Ising model on the breathing pyrochlore lattice, with J₁, J₂, J₃, J₄′ and J₅

The infinite breathing pyrochlore lattice has sites (0,0,0), (2,2,0), (2,0,2), (0,2,2), repeated with periods (5,5,0), (5,0,5) and (0,5,5), with metric R² = x² + y² + z². Each site has a spin σ = ±1, and H = Σ J σᵢσⱼ, counting each pair once, with couplings labelled by symmetry class.

class | R² | example | pairs per site
1 | 8 | (0,0,0) to (2,2,0) | 3/2
2 | 18 | (−3,−3,0) to (0,0,0) | 3/2
3 | 38 | (0,0,0) to (5,−3,2) | 6
4′ | 50 | (0,0,0) to (5,5,0) | 3
5 | 58 | (7,−3,0) to (0,0,0) | 3

Bound the ground-state energy per site, E₀, for (J₁, J₂, J₃, J₄′, J₅) = (3, 1, −1, 1, −1), (−10, 1, 6, −3, −3), (10, 1, 1, 3, 1), (3, 2, 1, 2, 1) and (8, −3, −1, 1, 1).

With spatial averages C = ⟨σᵢσⱼ⟩, the energy per site is E = (3/2)J₁C₁ + (3/2)J₂C₂ + 6J₃C₃ + 3J₄′C₄′ + 3J₅C₅. An inequality that holds in every state of a small cluster can be averaged over all the cluster's symmetry images. That makes it a linear constraint on these moments in any configuration, periodic or not. Below, a, b, c, … are the values on a cluster's sites, in order, and brackets give the classes of their pairs. Each step adds a constraint that the last optimum violates, and minimizes E again. The steps were picked from a wider search, with the final certificate known.

For (3, 1, −1, 1, −1), E = (9/2)C₁ + (3/2)C₂ − 6C₃ + 3C₄′ − 3C₅. Term by term, E ≥ −18 at the moments (C₁, C₂, C₃, C₄′, C₅) = (−1, −1, 1, −1, 1).
On the triangle a (7,0,−3), b (0,0,0), c (5,5,0) [ac in class 3; bc in 4′; ab in 5], ⟨(b+c−a)²⟩ = 3 − 2C₃ + 2C₄′ − 2C₅ ≥ 1, as the sum is odd, so L₁ = 1 − C₃ + C₄′ − C₅ ≥ 0. It was −2 at the last optimum; now linear programming gives E ≥ −12 at (−1, −1, 1, −1, −1).
On the triangle a (0,0,0), b (2,2,0), c (5,−3,2) [ab in 1; ac, bc in 3], (a+b−c)² ≥ 1 gives L₂ = 1 + C₁ − 2C₃ ≥ 0. It was −2; now E ≥ −9 at (−1, −1, 0, −1, 0).
On (−3,−3,0), (0,0,0), (2,2,0) [bc in 1; ab in 2; ac in 4′], (a+b+c)² ≥ 1 gives L₃ = 1 + C₁ + C₂ + C₄′ ≥ 0. It was −2; now E ≥ −15/2 at (−1, 0, 0, 0, 1).
On (7,−3,0), (0,0,0), (2,0,2) [bc in 1; ac in 3; ab in 5], (b+c−a)² ≥ 1 gives L₄ = 1 + C₁ − C₃ − C₅ ≥ 0. It was −1; now E ≥ −6 at (−1, 1, 0, −1, 0).
The certificate is E + 6 = (3/2)L₁ + (3/2)L₂ + (3/2)L₃ + (3/2)L₄, in which no term is negative. From above, a search of periodic cells suggests σ = −1 only where 2x + z ≡ 0, 1, 2, 7, 9, 14, 15, 16 mod 20 (16-site cell). Per cell 16 of 24, 16 of 24, 32 of 96, 32 of 48 and 16 of 48 pairs are antiparallel, and the moments are (−1/3, −1/3, 1/3, −1/3, 1/3), so E₀ = −6.
Relative to the ordering energy (a uniformly random configuration’s energy minus this one’s), 6, the gap went 200%, 100%, 50%, 25%, 0, and dropping one constraint reopens it to 50% (L₁), 50% (L₂), 50% (L₃) or 25% (L₄). The simpler choice of σ = −1 only where 2x + y ≡ 0, 1, 2, 9 mod 10 (8-site cell) has moments (−1/3, −1/3, 1/3, −1/3, −1/3), so the certificate's nonzero terms are L₁ = 2/3 and L₄ = 2/3, and it lies (3/2)·(2/3) + (3/2)·(2/3) = 2 above the lower bound.

For (−10, 1, 6, −3, −3), E = −15C₁ + (3/2)C₂ + 36C₃ − 9C₄′ − 9C₅. With L₁ to L₄, E ≥ −141/2 at (1, −1, −1, 1, 1).
On (−5,2,−3), (0,0,0), (−3,5,2) [all pairs in class 3], (a+b+c)² ≥ 1 gives L₅ = 1 + 3C₃ ≥ 0. It was −2; now E ≥ −93/2 at (1, −1, −1/3, 1, 1).
On (0,0,0), (5,5,0), (2,0,2) [ac in 1; bc in 3; ab in 4′], (b+c−a)² ≥ 1 gives L₆ = 1 − C₁ + C₃ − C₄′ ≥ 0. It was −4/3; now E ≥ −69/2 at (1, −1, −1/3, −1/3, 1).
On the sites of L₄, (a−b+c)² ≥ 1 gives L₇ = 1 − C₁ + C₃ − C₅ ≥ 0. It was −4/3; now E ≥ −53/2 at (−1/3, −1, −1/3, 1, 1).
On the sites of L₁, (a−b+c)² ≥ 1 gives L₈ = 1 + C₃ − C₄′ − C₅ ≥ 0. It was −4/3; now E ≥ −49/2 at (1/3, −1, −1/3, 1/3, 1/3).
On (−3,0,−3), (−3,−3,0), (0,0,0) [all pairs in class 2], (a+b+c)² ≥ 1 gives L₉ = 1 + 3C₂ ≥ 0. It was −2; now E ≥ −47/2 at (1/3, −1/3, −1/3, 1/3, 1/3).
The certificate is E + 47/2 = (13/2)L₅ + (15/2)L₆ + (15/2)L₇ + (3/2)L₈ + (1/2)L₉. Take σ = −1 only where z ≡ 0, 2, 7, 15 mod 20 (16-site cell). Per cell 8 of 24, 16 of 24, 64 of 96, 16 of 48 and 16 of 48 pairs are antiparallel, which matches the optimum, so E₀ = −47/2.
Relative to the ordering energy, 47/2, the gap went 200%, 98%, 47%, 13%, 4.3%, 0, and dropping one constraint reopens it to 55% (L₅), 43% (L₆), 43% (L₇), 8.5% (L₈) or 4.3% (L₉). For general couplings the multipliers are (J₁ + 8J₃ + 2J₄′ + 2J₅)/4 on L₅, (6J₅ − 3J₁ − 6J₄′)/4 on L₆, (6J₄′ − 3J₁ − 6J₅)/4 on L₇, (3J₁ − 6J₄′ − 6J₅)/4 on L₈ and J₂/2 on L₉. Varying J₂ alone, the proof holds for J₂ ≥ 0.

For (10, 1, 1, 3, 1), E = 15C₁ + (3/2)C₂ + 6C₃ + 9C₄′ + 3C₅. With L₁ to L₉, E ≥ −55/2 at (−1, 1, −1/3, −1, −1).
On the sites of L₆, (a+b+c)² ≥ 1 gives L₁₀ = 1 + C₁ + C₃ + C₄′ ≥ 0. It was −4/3; now E ≥ −18 at (−1, 0, 0, 0, −1).
On (0,0,0), (2,2,0), (2,0,2) [all pairs in class 1], (a+b+c)² ≥ 1 gives L₁₁ = 1 + 3C₁ ≥ 0. It was −2; now E ≥ −29/2 at (−1/3, 1/3, 1/3, −1, −1).
On the sites of L₁, (a+b+c)² ≥ 1 gives L₁₂ = 1 + C₃ + C₄′ + C₅ ≥ 0. It was −2/3; now E ≥ −25/2 at (−1/3, 1/3, 1/3, −1, −1/3).
On (5,2,−3), (0,0,0), (5,5,0) [ac in 2; ab in 3; bc in 4′], (b+c−a)² ≥ 1 gives L₁₃ = 1 − C₂ − C₃ + C₄′ ≥ 0. It was −2/3; now E ≥ −73/6 at (−1/3, 1/9, 1/9, −7/9, −1/3).
On a (−3,−3,0), b (0,0,0), c (2,2,0), d (2,0,2), e (0,2,2) [bc, bd, be, cd, ce, de in 1; ab in 2; ad, ae in 3; ac in 4′], ⟨(a+b+c+d+e)²⟩ = 5 + 12C₁ + 2C₂ + 4C₃ + 2C₄′ ≥ 1, so L₁₄ = 2 + 6C₁ + C₂ + 2C₃ + C₄′ ≥ 0. It was −4/9; now E ≥ −291/26 at (−3/13, 1/13, 1/13, −11/13, −3/13).
On a (−3,0,−3), b (−3,−3,0), c (0,0,0), d (2,2,0), e (−3,−5,2), f (2,0,2), g (0,2,2), k (−3,2,5), add these lines, whose means follow the arrows:
  2(cd + dg) + cf + cg + df + fg → 8C₁
  bc + gk − (ab + ac) → 0, in class 2
  bg + ck − (ad + ce) → 0, in class 3
  2(bd + dk) + ae → 5C₄′
  ek → C₅
  bk − ef → 0, in a further class 4, with R² = 50
Over 2⁸ states the least sum is −6, so L₁₅ = 6 + 8C₁ + 5C₄′ + C₅ ≥ 0. It was −4/13; now E ≥ −241/22 at (−7/33, 1/33, 1/33, −9/11, −7/33).
On a (−3,0,−3), b (−5,2,−3), c (−3,−3,0), d (0,0,0), e (2,2,0), f (2,0,2), g (0,2,2), k (−3,5,2), add:
  3(df + ef + fg) + 2dg + ab + de + eg → 14C₁
  2gk + ac + ad → 4C₂
  2(ae + dk) + ag + bc + cf + ek − (bd + bk) → 6C₃
  3(af + fk) + ce → 7C₄′
  be → C₅
  ak − bg → 0, in class 4
Over 2⁸ states the least sum is −8, so L₁₆ = 8 + 14C₁ + 4C₂ + 6C₃ + 7C₄′ + C₅ ≥ 0. It was −20/33; now E ≥ −87/8 at (−1/4, 1/4, 0, −3/4, −1/4).
The certificate is E + 87/8 = (93/80)L₁₀ + (21/10)L₁₂ + (39/40)L₁₄ + (123/160)L₁₅ + (21/160)L₁₆. Take σ = −1 only at (0,0,0), (2,2,0), (−5,5,0), (−3,7,0), (−8,0,2), (0,2,2), (7,5,2), (5,7,2), (0,−5,5), (−5,0,5), (7,2,5), (2,7,5), (0,−3,7), (−3,0,7), (5,2,7), (2,5,7), with periods (10,10,0), (10,0,10), (0,10,10) (32-site cell). Per cell 30 of 48, 18 of 48, 96 of 192, 84 of 96 and 60 of 96 pairs are antiparallel, which matches the optimum, so E₀ = −87/8.
Relative to the ordering energy, 87/8, the gap went 153%, 66%, 33%, 15%, 12%, 2.9%, 0.73%, 0, and dropping one constraint reopens it to 14% (L₁₂), 3.0% (L₁₄), 1.1% (L₁₅) or 0.73% (L₁₆). Dropping just L₁₀ costs nothing. As C₁ = −1/4 − (1/8)L₁₀ + (1/4)L₁₄ + (1/16)L₁₅ − (1/16)L₁₆, any configuration within ε of E₀ has −1/4 − (10/21)ε ≤ C₁ ≤ −1/4 + (10/39)ε.

For (3, 2, 1, 2, 1), E = (9/2)C₁ + 3C₂ + 6C₃ + 6C₄′ + 3C₅. With L₁ to L₁₆, E ≥ −7 at (0, −1/3, −1/3, −2/3, 0).
On a (−3,0,−3), b (−3,−3,0), c (0,0,0), d (2,2,0), e (2,0,2) [cd, ce, de in 1; ab, ac, bc in 2; ad, be in 3; ae, bd in 4′], ⟨(a+b+c+d+e)²⟩ = 5 + 6C₁ + 6C₂ + 4C₃ + 4C₄′ ≥ 1, so L₁₇ = 2 + 3C₁ + 3C₂ + 2C₃ + 2C₄′ ≥ 0. It was −1; now E ≥ −207/34 at (−3/17, 1/17, −3/17, −11/17, −3/17).
On a (5,2,−3), b (0,0,0), c (5,5,0), d (2,0,2), e (0,2,2) [bd, be, de in 1; ac in 2; ab, ad, cd, ce in 3; ae, bc in 4′], ⟨(a+b+c+d+e)²⟩ = 5 + 6C₁ + 2C₂ + 8C₃ + 4C₄′ ≥ 1, so L₁₈ = 2 + 3C₁ + C₂ + 4C₃ + 2C₄′ ≥ 0. It was −8/17; now E ≥ −85/14 at (−1/7, 1/21, 1/21, −19/21, −1/7).
On a (0,−3,−3), b (7,0,−3), c (7,−3,0), d (2,2,0), e (2,0,2) [de in 1; bc in 2; ad, ae, bd, ce in 3; be, cd in 4; ab, ac in 5], ⟨(a+b+c−d−e)²⟩ = 5 + 2C₁ + 2C₂ − 8C₃ + 4C₅ − 4C₄ ≥ 1, so 2 + C₁ + C₂ − 4C₃ + 2C₅ − 2C₄ ≥ 0. On a (7,0,−3), b (2,5,−3), c (0,0,0), d (5,5,0), e (2,0,2) [ce in 1; bd in 2; ad, bc, de in 3; ae in 4; ab, be, cd in 4′; ac in 5], ⟨(a+b+c+d+e)²⟩ = 5 + 2C₁ + 2C₂ + 6C₃ + 6C₄′ + 2C₅ + 2C₄ ≥ 1, so 2 + C₁ + C₂ + 3C₃ + 3C₄′ + C₅ + C₄ ≥ 0. Adding these two with weights 1 and 2 cancels C₄ and leaves L₁₉ = 6 + 3C₁ + 3C₂ + 2C₃ + 6C₄′ + 4C₅ ≥ 0. It was −4/21; now E ≥ −6 at (−1/5, 0, 0, −7/10, −3/10).
The certificate is E + 6 = (3/2)L₁₂ + (3/8)L₁₇ + (3/4)L₁₈ + (3/8)L₁₉. Take σ = −1 only at (−3,−3,0), (0,0,0), (−8,2,0), (−5,5,0), (2,0,2), (0,2,2), (7,5,2), (5,7,2), (0,−5,5), (2,−3,5), (−5,0,5), (−3,2,5), (0,−3,7), (−3,0,7), (5,2,7), (2,5,7), with periods (10,10,0), (10,0,10), (0,10,10) (32-site cell). Per cell 24 of 48, 24 of 48, 96 of 192, 96 of 96 and 48 of 96 pairs are antiparallel, and the moments are (0, 0, 0, −1, 0), so E₀ = −6.
Relative to the ordering energy, 6, the gap went 17%, 1.5%, 1.2%, 0, and dropping one constraint reopens it to 8.3% (L₁₂), 2.8% (L₁₇), 1.5% (L₁₈) or 1.2% (L₁₉). The simpler choice of σ = −1 only at (−3,0,−3), (5,2,−3), (−3,−3,0), (0,0,0), (−8,2,0), (5,5,0), (5,−3,2), (−8,0,2), (0,2,2), (−3,5,2), (5,0,5), (−3,2,5), with periods (10,5,−5), (10,−5,5), (5,10,5) (24-site cell) has moments (−1/3, 1/3, 1/9, −5/9, −4/9), so the certificate's nonzero terms are L₁₂ = 1/9, L₁₇ = 10/9, L₁₈ = 2/3 and L₁₉ = 10/9, and it lies (3/2)·(1/9) + (3/8)·(10/9) + (3/4)·(2/3) + (3/8)·(10/9) = 3/2 above the lower bound.

For (8, −3, −1, 1, 1), E = 12C₁ − (9/2)C₂ − 6C₃ + 3C₄′ + 3C₅. With L₁ to L₁₉, E ≥ −25/2 at (−1/3, 1, 1/3, 1/3, −1).
On (−3,−3,0), (0,0,0), (2,0,2) [bc in 1; ab in 2; ac in 3], (b+c−a)² ≥ 1 gives L₂₀ = 1 + C₁ − C₂ − C₃ ≥ 0. It was −2/3; now E ≥ −23/2 at (−1/3, 1/3, 1/3, −1/3, −1).
On (5,2,−3), (7,−3,0), (0,0,0) [ab, ac in 3; bc in 5], (b+c−a)² ≥ 1 gives L₂₁ = 1 − 2C₃ + C₅ ≥ 0. It was −2/3; now E ≥ −21/2 at (−1/3, 5/9, 1/9, −1/3, −7/9).
On the sites of L₁₄, ⟨(b+c+d+e−a)²⟩ = 5 + 12C₁ − 2C₂ − 4C₃ − 2C₄′ ≥ 1, so L₂₂ = 2 + 6C₁ − C₂ − 2C₃ − C₄′ ≥ 0. It was −4/9; now E ≥ −1143/118 at (−19/59, 15/59, 11/59, −33/59, −37/59).
On a (5,0,−5), b (5,−5,0), c (7,−3,0), d (0,0,0), e (2,2,0) [bc, de in 1; ac, ae in 3; ab, ad, bd, ce in 4; be, cd in 5], ⟨(b+c+d+e−a)²⟩ = 5 + 4C₁ − 4C₃ + 4C₅ ≥ 1, so L₂₃ = 1 + C₁ − C₃ + C₅ ≥ 0. It was −8/59; now E ≥ −19/2 at (−1/3, 1/3, 1/9, −5/9, −5/9).
On a (0,−3,−3), b (7,0,−3), c (5,−5,0), d (2,2,0), e (2,0,2) [de in 1; ac, ad, ae, bc, bd, ce in 3; be in 4; ab, cd in 5], ⟨(c+d+e−a−b)²⟩ = 5 + 2C₁ − 8C₃ + 4C₅ − 2C₄ ≥ 1, so 2 + C₁ − 4C₃ + 2C₅ − C₄ ≥ 0. On a (7,−3,0), b (0,0,0), c (2,2,0), d (2,0,2), e (0,2,2) [bc, bd, be, cd, ce, de in 1; ad in 3; ac in 4; ab in 5; ae in a further class 7, with R² = 78], ⟨(a+b+c+d+e)²⟩ = 5 + 12C₁ + 2C₃ + 2C₅ + 2C₄ + 2C₇ ≥ 1, so 2 + 6C₁ + C₃ + C₅ + C₄ + C₇ ≥ 0. On a (7,2,−5), b (0,7,−3), c (0,0,0), d (2,0,2), e (7,5,2) [cd in 1; de in 4; ae, bc in 5; ab, ac, ad, bd, be, ce in 7], ⟨(b+c+d−a−e)²⟩ = 5 + 2C₁ + 4C₅ − 2C₄ − 8C₇ ≥ 1, so 2 + C₁ + 2C₅ − C₄ − 4C₇ ≥ 0. Adding these three with weights 3, 4 and 1 cancels C₄ and C₇ and leaves 16 + 28C₁ − 8C₃ + 12C₅ ≥ 0, or L₂₄ = 4 + 7C₁ − 2C₃ + 3C₅ ≥ 0. It was −2/9; now E ≥ −75/8 at (−1/4, 3/4, 0, −1/4, −3/4).
The certificate is E + 75/8 = (9/8)L₁₂ + (51/16)L₁₃ + (21/16)L₂₂ + (3/16)L₂₃ + (9/16)L₂₄. Take σ = −1 only at (0,−3,−3), (−3,0,−3), (5,2,−3), (2,5,−3), (−3,−3,0), (0,0,0), (2,2,0), (5,5,0), (5,−3,2), (0,2,2), (−3,5,2), (2,−3,5), (5,0,5), (−3,2,5), (0,5,5), (0,0,10), with periods (10,10,0), (10,0,10), (0,10,10) (32-site cell). Per cell 30 of 48, 6 of 48, 96 of 192, 60 of 96 and 84 of 96 pairs are antiparallel, which matches the optimum, so E₀ = −75/8.
Relative to the ordering energy, 75/8, the gap went 33%, 23%, 12%, 3.3%, 1.3%, 0, and dropping one constraint reopens it to 4.9% (L₁₂), 11% (L₁₃), 3.5% (L₂₂) or 1.3% (L₂₄). Dropping just L₂₃ costs nothing. As C₁ = −1/4 − (1/4)L₁₂ + (1/8)L₁₃ − (1/8)L₂₂ − (7/8)L₂₃ + (3/8)L₂₄, any configuration within ε of E₀ has −1/4 − (14/3)ε ≤ C₁ ≤ −1/4 + (2/3)ε.

The searches whose results were kept took 1 s.